Completing the square for a Coulomb-plus-cubic potential in three dimensions

(a) A particle in three dimensions has H = −∇² + V with V = r³/4 − 1/r (ħ²/2m = 1). E₀ is its lowest energy. Bound E₀ from below by factorizing H, and from above by a trial state.
(b) E₀ is its lowest energy with angular momentum ℓ = 1. The rest is as in (a).
(c) E₀ is its lowest energy with angular momentum ℓ = 3. The rest is as in (a).

Bounds are rounded outwards (lower ones down, upper ones up). Gaps, and the percentages by which bounds miss, come from the rounded numbers as printed.

(a) The ground state has no node, so work among radial states. Here ∇²ψ = ψ″ + 2ψ′/r, with weight r².

For real W(r), integrating ‖ψ′ + Wψ‖² by parts gives H = A†A + U, with A = d/dr + W and U = V + div W − W², where div W = W′ + 2W/r (it is enough to treat ψ that vanish near r = 0). As A†A ≥ 0, E₀ ≥ inf U, and a number lies under U if the difference can be written with no negative term.

With W = a, U = r³/4 − a² + (2a − 1)/r, and inf U is largest near a = 0.953. For W = 1,
  div W = 2/r and W² = 1
  U = r³/4 − 1 + 1/r
  r(U − 1/5) = r⁴/4 − 6r/5 + 1 = (r − 1)²(r²/4 + r/2 + 11/20) + (1/5)(r − 3/2)² ≥ 0
so E₀ ≥ 1/5 = 0.2.

With W = br + a, U = r³/4 − b²r² − 2abr + 3b − a² + (2a − 1)/r, and inf U is largest near a = 0.500 and b = 0.525. For W = r/2 + 1/2,
  div W = 3/2 + 1/r and W² = r²/4 + r/2 + 1/4
  U = r³/4 − r²/4 − r/2 + 5/4
  U − 18/25 = r³/4 − r²/4 − r/2 + 53/100 = (r − 6/5)²(r/4 + 3/10) + (1/20)(r − 7/5)² ≥ 0
so E₀ ≥ 18/25 = 0.72.

With W = kr + b + a/r, U = r³/4 − k²r² − 2bkr − 2ak − b² + 3k + (−2ab + 2b − 1)/r + (a − a²)/r², and inf U is largest near a = 0.0751, b = 0.265 and k = 0.685. For W = 5r/8 + 5/16 + 1/(16r),
  div W = 15/8 + 5/(8r) + 1/(16r²) and W² = 25r²/64 + 25r/64 + 45/256 + 5/(128r) + 1/(256r²)
  U = r³/4 − 25r²/64 − 25r/64 + 435/256 − 53/(128r) + 15/(256r²)
  r²(U − 101/128) = r⁵/4 − 25r⁴/64 − 25r³/64 + 233r²/256 − 53r/128 + 15/256 = (r − 5/4)²[(r − 1/3)²(r/4 + 8731/26160) + (864/13625)(r − 35/432)²] + 31r⁴/8000 ≥ 0
so E₀ ≥ 101/128 > 0.789.

Upper bound. The mean energy of any trial state is at least E₀. The state ψ = e^(−a²r²/2) has ⟨rⁿ⁺²⟩/⟨rⁿ⟩ = (n + 3)/(2a²) and ⟨r⟩ = 2/(√π·a), and kinetic energy 3a²/2. So ⟨H⟩ = 3a²/2 + 1/(√π·a³) − 2a/√π, which has a minimum near a = 0.982, and a = 1 gives E₀ ≤ 3/2 + 1/√π − 2/√π = 3/2 − 1/√π < 0.936.

So 0.789 ≤ E₀ ≤ 0.936, a gap of 10% of the kinetic energy (1.47). Numerically (uncertified) E₀ ≈ 0.9185. On the same scale the lower bounds 0.200, 0.720 and 0.789 miss it by 49%, 14% and 8.8%, and the upper by 1.2%. In the numerical state, and for the last W, ⟨A†A⟩ makes up 12% of E₀ − 101/128 and ⟨U − 101/128⟩ the other 88%.

(b) Writing ψ = rYf(r), with Y a spherical harmonic, makes f a radial function in 5 dimensions, with ∇²f = f″ + 4f′/r and weight r⁴.

For real W(r), integrating ‖f′ + Wf‖² by parts gives H = A†A + U, with A = d/dr + W and U = V + div W − W², where div W = W′ + 4W/r (it is enough to treat f that vanish near r = 0).

With W = a, U = r³/4 − a² + (4a − 1)/r, and inf U is largest near a = 1.30. For W = 1,
  div W = 4/r and W² = 1
  U = r³/4 − 1 + 3/r
  r(U − 31/17) = r⁴/4 − 48r/17 + 3 = (1/4)(r² − 2)² + (r − 24/17)² + 2/289 ≥ 0
so E₀ ≥ 31/17 > 1.823.

With W = kr + b + a/r, U = r³/4 − k²r² − 2bkr − 2ak − b² + 5k + (−2ab + 4b − 1)/r + (3a − a²)/r², and inf U is largest near a = 0.333, b = −0.412 and k = 1.02. For W = r − 3/8 + 5/(16r),
  div W = 5 − 3/(2r) + 15/(16r²) and W² = r² − 3r/4 + 49/64 − 15/(64r) + 25/(256r²)
  U = r³/4 − r² + 3r/4 + 271/64 − 145/(64r) + 215/(256r²)
  r²(U − 559/200) = r⁵/4 − r⁴ + 3r³/4 + 2303r²/1600 − 145r/64 + 215/256 = (r − 17/20)²[(1/4)r(r − 7/4)² + (3/10)(r − 313/160)² + 3309/256000] + 377r/128000 + 817/800000 ≥ 0
so E₀ ≥ 559/200 = 2.795.

Upper bound. The state f = e^(−a²r²/2) has ⟨rⁿ⁺²⟩/⟨rⁿ⟩ = (n + 5)/(2a²) and ⟨r⟩ = 8/(3√π·a), and kinetic energy 5a²/2. So ⟨H⟩ = 5a²/2 + 2/(√π·a³) − 4a/(3√π), which has a minimum near a = 0.957, and a = 19/20 gives E₀ ≤ 361/160 + 16000/(6859√π) − 19/(15√π) < 2.858.

So 2.795 ≤ E₀ ≤ 2.858, a gap of 2.8% of the kinetic energy (2.29). Numerically (uncertified) E₀ ≈ 2.8551. On the same scale the lower bounds 1.823 and 2.795 miss it by 45% and 2.6%, and the upper by 0.13%. In the numerical state, and for the last W, ⟨A†A⟩ makes up 6% of E₀ − 559/200 and ⟨U − 559/200⟩ the other 94%.

(c) Writing ψ = r³Yf(r), with Y a spherical harmonic, makes f a radial function in 9 dimensions, with ∇²f = f″ + 8f′/r and weight r⁸.

For real W(r), integrating ‖f′ + Wf‖² by parts gives H = A†A + U, with A = d/dr + W and U = V + div W − W², where div W = W′ + 8W/r (it is enough to treat f that vanish near r = 0).

With W = a, U = r³/4 − a² + (8a − 1)/r, and inf U is largest near a = 1.91. For W = 2,
  div W = 16/r and W² = 4
  U = r³/4 − 4 + 15/r
  r(U − 27/5) = r⁴/4 − 47r/5 + 15 = r(r − 2)²(r/4 + 1) + 3(r − 67/30)² + 11/300 ≥ 0
so E₀ ≥ 27/5 = 5.4.

Upper bound. The state f = e^(−a²r²/2) has ⟨rⁿ⁺²⟩/⟨rⁿ⟩ = (n + 9)/(2a²) and ⟨r⟩ = 128/(35√π·a), and kinetic energy 9a²/2. So ⟨H⟩ = 9a²/2 + 32/(7√π·a³) − 32a/(35√π), which has a minimum near a = 0.982, and a = 1 gives E₀ ≤ 9/2 + 32/(7√π) − 32/(35√π) = 9/2 + 128/(35√π) < 6.564.

So 5.400 ≤ E₀ ≤ 6.564, a gap of 27% of the kinetic energy (4.33). Numerically (uncertified) E₀ ≈ 6.5500. On the same scale the lower bound misses it by 27%, and the upper by 0.32%. In the numerical state, ⟨A†A⟩ makes up 25% of E₀ − 27/5 and ⟨U − 27/5⟩ the other 75%.